Bound states of a waveguide junction with four leads

· · · · · · · ↑
· · · · · · A B
← C · · D · E ·
· F G H I J K ·
· · L M N · · ·
· O P Q R S · ·
← T · U · V → ·

The lettered columns are 3, 3, 4, 3, 5, 5 and 4 wide, and the rows, from the top, 5, 3, 4, 4, 3 and 3 high. Each arrow continues its row or column to infinity. With hard walls, bound the eigenvalues λₙ of −∇² below the continuum.

Bounds are rounded outwards (lower ones down, upper ones up). Gaps and binding energies come from the printed numbers.

The leads are 3 and 4 wide, so the continuum's edge is π²/16 = 0.6168503. Cutting off the leads and separating these pieces, with Neumann conditions on all sides that aren't entirely wall, can only lower any level that lies below the edge:

piece | size | hard on | levels/π²
A | 5×5 | left, top | (1/10)² + (1/10)² = 1/50; too high: (1/10)² + (3/10)² = 1/10
B | 4×5 | right, bottom | (1/8)² + (1/10)² = 41/1600; too high: (1/8)² + (3/10)² = 169/1600
C | 3×3 | right, top | (1/6)² + (1/6)² = 1/18; too high: (1/6)² + (1/2)² = 5/18
D | 3×3 | left, right, top | too high: (1/3)² + (1/6)² = 5/36
EK | 5×7 | right, bottom | (1/10)² + (1/14)² = 37/2450; (1/10)² + (3/14)² = 137/2450; too high: (3/10)² + (1/14)² = 233/2450
FGHI | 13×4 | left | (1/26)² + 0 = 1/676; (3/26)² + 0 = 9/676; (5/26)² + 0 = 25/676; too high: (1/26)² + (1/4)² = 173/2704
J | 5×4 | bottom, top | too high: 0 + (1/4)² = 1/16
LMN | 10×4 | left, right | (1/10)² + 0 = 1/100; (1/5)² + 0 = 1/25; too high: (1/10)² + (1/4)² = 29/400
OPQ | 10×3 | left | (1/20)² + 0 = 1/400; (3/20)² + 0 = 9/400; too high: (1/4)² + 0 = 1/16
R | 3×3 | bottom | 0 + (1/6)² = 1/36; too high: (1/3)² + (1/6)² = 5/36
SV | 5×6 | bottom, top | 0 + (1/6)² = 1/36; too high: (1/5)² + (1/6)² = 61/900
T | 3×3 | right, bottom | (1/6)² + (1/6)² = 1/18; too high: (1/6)² + (1/2)² = 5/18
U | 4×3 | left, right, bottom | too high: (1/4)² + (1/6)² = 13/144

With 15 values below 1/16, at most 15 levels lie there. Hard walls around AB (9×5, with 106/2025), EK (5×7, with 74/1225) and GHILMNPQR (10×11, with 221/12100, 521/12100 and 146/3025) prove at least five.

Cut each lead off. A hard wall at the cut raises the levels. A Robin wall with the coefficient κ = √(t − ε), where t is that lead's threshold, can only lower any level that lies below the energy ε. With ε at the edge, finite elements (Lehmann–Goerisch from below, Ritz from above) bracket the count:

lead kept, in widths | Robin levels ≥ | hard levels ≤ | count | time
0 | 0.1631, 0.3458, 0.3599, 0.4216, 0.4648, 0.5648, 0.5913, 0.6139, 0.6535 | 0.1632, 0.3600, 0.3772, 0.4220, 0.5016, 0.5768, 0.6211 | 6 to 8 | 1.2 s
1/2 | 0.1631, 0.3598, 0.3632, 0.4217, 0.4788, 0.5670, 0.5942, 0.6164, 0.6536 | 0.1632, 0.3600, 0.3666, 0.4218, 0.4865, 0.5692, 0.5983, 0.6484 | 7 to 8 | 1.4 s
3/2 | 0.1631, 0.3598, 0.3648, 0.4217, 0.4823, 0.5673, 0.5949, 0.6165, 0.6529 | 0.1632, 0.3599, 0.3650, 0.4218, 0.4828, 0.5675, 0.5956, 0.6308 | 7 to 8 | 1.5 s

Putting ε at each level gives the lower bounds below, and trial tails that decay at the rate κ give the upper ones. Binding is the edge minus the upper bound.

n | widest lead's κ | lower | upper | binding/edge | gap/binding
1 | 0.6735 | 0.163143 | 0.163144 | 73.6% | 0.00022%
2 | 0.5068 | 0.359873 | 0.359883 | 41.7% | 0.0039%
3 | 0.5018 | 0.364906 | 0.364917 | 40.8% | 0.0044%
4 | 0.4416 | 0.421742 | 0.421755 | 31.6% | 0.0067%
5 | 0.3664 | 0.482512 | 0.482522 | 21.8% | 0.0074%
6 | 0.2223 | 0.567376 | 0.567389 | 8.02% | 0.026%
7 | 0.147 | 0.595217 | 0.595230 | 3.50% | 0.060%
8 | 0.003766 | 0.6168306 | 0.6168359 | 0.0023% | 37%

So exactly eight levels lie below the edge, and the hard walls miss one. The maps give the trial probabilities in percent (uncertified), with the sign of ψ, or ± where both signs matter.

n = 1, with under 1% in the leads:
 ·  ·  ·  ·  · <1 <1
<1  ·  · <1  · <1  ·
<1  4 16  5 <1 <1  ·
 ·  9 41  9  ·  ·  ·
<1  2 11  2 <1  ·  ·
<1  ·  1  · <1  ·  ·

n = 2, with under 1% in the leads:
  ·   ·   ·   ·   ·  −1  <1
 <1   ·   ·  <1   ·  −1   ·
 <1  −5 −22 −14  −2  <1   ·
  ·  ±3 ±13  ±3   ·   ·   ·
 <1  +5 +25  +4  <1   ·   ·
 <1   ·  +2   ·  <1   ·   ·

n = 3, with 1% in the leads:
  ·   ·   ·   ·   · +51 +19
 <1   ·   ·  <1   · +20   ·
 <1  <1  −1  <1  <1  +7   ·
  ·  <1  <1  <1   ·   ·   ·
 <1  <1  +1  <1  <1   ·   ·
 <1   ·  <1   ·  <1   ·   ·

n = 4, with under 1% in the leads (rounding makes the sum 99%):
  ·   ·   ·   ·   ·  <1  <1
 <1   ·   ·  <1   ·  <1   ·
 +2 +17  ±9 −15  −3  <1   ·
  · +16 ±13 −15   ·   ·   ·
 <1  +2  ±3  −4  <1   ·   ·
 <1   ·  <1   ·  <1   ·   ·

n = 5, with 3% in the leads:
  ·   ·   ·   ·   · −10 −18
 <1   ·   ·  <1   · +20   ·
 <1  <1  <1  <1  +7 +42   ·
  ·  <1  <1  <1   ·   ·   ·
 <1  <1  <1  <1  <1   ·   ·
 <1   ·  <1   ·  <1   ·   ·

n = 6, with 1% in the leads (rounding makes the sum 97%):
  ·   ·   ·   ·   ·  <1  <1
 <1   ·   ·  <1   ·  <1   ·
 +1  +5  ±2  −9  −4  <1   ·
  ·  −4  ±3  +4   ·   ·   ·
 <1  −6  ±4  +7 +25   ·   ·
 <1   ·  <1   · +22   ·   ·

n = 7, with 3% in the leads:
  ·   ·   ·   ·   ·  ±1  +2
 <1   ·   ·  +1   ·  −1   ·
 <1  −1  ±1 +11  +8  <1   ·
  ·  +4  ±6  −5   ·   ·   ·
 +1  +6  ±4  ±1 +21   ·   ·
 <1   ·  <1   · +23   ·   ·

n = 8, with 94% in the leads:
 ·  ·  ·  ·  · −2 +2
<1  ·  · <1  · ±1  ·
<1 <1 <1 <1 <1 +1  ·
 · <1 <1 <1  ·  ·  ·
<1 <1 <1 <1 <1  ·  ·
<1  · <1  · <1  ·  ·